Boundary terms in a cluster bound for the spinless model with two repulsions on the face-centred cubic lattice at n = 1/2

Spinless fermions move on an infinite three-dimensional lattice. The bond vectors, in the lattice basis, are of two types:
  α: (1,0,0), (0,1,0), (0,0,1), (1,0,−1), (1,−1,0), (0,1,−1), with t = 1, V = 4
  β (farther pairs): (1,1,−1), (1,−1,1), (1,−1,−1), with t = 0, V = 3
Each site has 18 bonds.

  H = Σ_bonds [−t T_ij + V q_i q_j],

with T_ij = c†_i c_j + h.c. and q_i = n_i − ½. There are n = 1/2 fermions per site, and e is the ground-state energy per site.

Take the cluster 001 002 010 011 012 100 101 110 111, with sites numbered 1 to 9 in that order. Sites are named by position, so 100 is the site at (1,0,0). Which equalities between the means of equivalent operators raise its lower bound on e most, starting from equal weights?

Bounds are rounded outwards (lower ones down, upper ones up). Gaps and percentages come from the printed numbers.

Averaging a ground state over the lattice's symmetries keeps its energy and gives equivalent terms equal means. So if a cluster operator h has the same total coefficient, for each type of term, as one cell of H − μ Σ q_i, then e = ⟨h⟩, which is at least the lowest level λ of h over all sectors of particle number. Each bound has its own best μ, and a cluster's means refer to a mixture of the lowest states of h with the right density. The cluster has the bonds α 12 13 14 16 17 24 25 27 34 36 38 45 47 48 49 59 67 68 78 79 89, β 18 29 37 46 57. Equal weights give
  h = −(2/7)(T_12 + T_13 + T_14 + T_16 + T_17 + T_24 + T_25 + T_27 + T_34 + T_36 + T_38 + T_45 + T_47 + T_48 + T_49 + T_59 + T_67 + T_68 + T_78 + T_79 + T_89) + (8/7)(q_1 q_2 + q_1 q_3 + q_1 q_4 + q_1 q_6 + q_1 q_7 + q_2 q_4 + q_2 q_5 + q_2 q_7 + q_3 q_4 + q_3 q_6 + q_3 q_8 + q_4 q_5 + q_4 q_7 + q_4 q_8 + q_4 q_9 + q_5 q_9 + q_6 q_7 + q_6 q_8 + q_7 q_8 + q_7 q_9 + q_8 q_9) + 1.8(q_1 q_8 + q_2 q_9 + q_3 q_7 + q_4 q_6 + q_5 q_7) − μ[(1/9)(q_1 + q_2 + q_3 + q_4 + q_5 + q_6 + q_7 + q_8 + q_9)],
and e ≥ −3.7576 at μ ≈ −1.35. The largest sector has 126 states. Some of the means that should agree are (uncertified)
  T_12 0.505, T_13 0.248, T_14 0.121, T_16 0.260, T_17 0.138, T_24 0.211, T_25 0.140, T_27 0.163, T_34 0.236, T_36 0.076, T_45 0.282, T_47 0.052, T_67 0.242;
  q_1 q_2 −0.190, q_1 q_3 −0.023, q_1 q_4 −0.008, q_1 q_6 −0.027, q_1 q_7 −0.015, q_2 q_4 −0.025, q_2 q_5 −0.002, q_2 q_7 −0.020, q_3 q_4 −0.168, q_3 q_6 0.144, q_4 q_5 −0.186, q_4 q_7 0.162, q_6 q_7 −0.170;
  q_1 q_8 −0.127, q_2 q_9 −0.166, q_3 q_7 −0.186, q_4 q_6 −0.175, q_5 q_7 −0.194;
  q_1 −0.056, q_2 0.005, q_3 0.035, q_4 −0.014, q_5 0.001, q_6 0.068, q_7 0.013.

Upper bounds come from trial states. Uncorrelated sites, filled at random, have energy 0. A Hartree–Fock state in a doubled cell (densities that differ by up to 0.95 on equivalent sites) gives e ≤ −2.4535. Separate rods holding 4/9 of the bonds, in matrix-product states of bond dimension 50, give e ≤ −1.5995. A gap is the distance from a lower bound to −2.4535, relative to the energy 2.4535 gained over the uncorrelated sites.

If operators F and G are equivalent in the lattice, a multiple of F − G may be added to h, and the best one forces ⟨F⟩ = ⟨G⟩. Below, operators are averaged over the permutations generated by (1 8)(2 9). For the five types of operator whose means disagree most, among simple ones on up to three orbitals, imposing just the most violated relation gives
  T_12 − T_47, with mean 0.453: e ≥ −3.6611;
  T_18 − T_46, with mean 0.410: e ≥ −3.7416;
  q_4 q_7 − q_1 q_2, with mean 0.352: e ≥ −3.4739;
  q_5 T_29 − q_7 T_29, with mean 0.188: e ≥ −3.7461;
  q_1 q_9 − q_1 q_5, with mean 0.130: e ≥ −3.6924.
Each step below makes such trials and keeps the best, reoptimizing all coefficients. An arrow is a translation, and ~ another symmetry.
step | F | G | their sites | ⟨F⟩, ⟨G⟩ before | both after | lower bound | its rise as a share of the starting gap
1 | q_4 q_7 | q_1 q_2 | 011 101 ~ 001 002 | 0.162, −0.190 | −0.102 | −3.4739 | 22%
2 | T_15 | T_19 | 001 012 ~ 001 111 | −0.036, −0.250 | −0.102 | −3.4400 | 2.6%
3 | T_36 | T_67 | 010 100 ~ 100 101 | 0.586, 0.072 | 0.295 | −3.4114 | 2.2%
4 | T_25 | T_17 | 002 012 ~ 001 101 | 0.363, 0.177 | 0.255 | −3.3943 | 1.3%
5 | q_3 T_16 | q_2 T_14 | 010 001 100 ~ 002 001 011 | 0.010, −0.113 | −0.029 | −3.3708 | 1.8%
6 | T_57 | T_29 | 012 101 ~ 002 111 | −0.115, −0.598 | −0.219 | −3.3566 | 1.1%
7 | T_45 | T_47 | 011 012 ~ 011 101 | 0.419, 0.054 | 0.294 | −3.3474 | 0.7%
8 | T_13 | T_34 | 001 010 ~ 010 011 | 0.353, 0.201 | 0.316 | −3.3429 | 0.3%
9 | T_12 | T_14 | 001 002 ~ 001 011 | 0.340, 0.218 | 0.266 | −3.3387 | 0.3%

At step 5 the largest mismatch, 0.484 between T_18 and T_29, would have gained 0.0089, against 0.0235 for the one kept. Steps 2, 5 and 6 bring in operators that h did not contain. Rounded to three decimals, the final certificate, at μ = −0.763, adds to h
  1.928(q_4 q_7 − q_1 q_2) + 0.269(T_15 − T_19) + 0.17(T_36 − T_67) + 0.289(T_25 − T_17) + 0.326(q_3 T_16 − q_2 T_14) + 0.039(T_57 − T_29) + 0.076(T_45 − T_47) + 0.058(T_13 − T_34) + 0.078(T_12 − T_14).
With 0, 1, 2, … fermions the lowest levels are about 7.87, 1.19, −1.75, −2.92, −3.339, −3.339, −2.90, −1.31, 2.04, 8.63. The proved minimum gives e ≥ −3.3389. A separate certificate, not shown, has less rounded coefficients, and its own minimum over all particle numbers gives −3.3387.

Optimizing the weights of H's terms imposes 34 relations and gives −3.2682. Whole families add to that:
family | more relations | lower bound | share of that gap closed
+ q_k q_i q_j | 40 | −3.2154 | 6.5%
+ T_ij | 7 | −3.2341 | 4.2%
+ q_i q_j | 3 | −3.2644 | 0.5%
+ the families on up to two orbitals together | 10 | −3.2333 | 4.3%
The single families' largest mismatches at the optimized weights are q_1 q_3 q_8 0.007 against q_4 q_5 q_7 −0.019; T_57 −0.159 against T_29 −0.349; q_1 q_5 0.019 against q_2 q_3 −0.00009.

The gap 0.7798 of the bound −3.2333 splits among the terms of H by the difference of their uncertified means:
term | coefficient per site | mean in the bound | in the best trial state | part of the gap
T_ij on α bonds | −6 | 0.273 | 0.065 | 1.248
q_i q_j on α bonds | 24 | −0.029 | −0.002 | 0.648
q_i q_j on β bonds | 9 | −0.100 | −0.224 | −1.116

Result: −3.2154 ≤ e ≤ −2.4535, a gap of 31%. The lower bound comes from adding the family q_k q_i q_j, by a separate certificate that is not shown.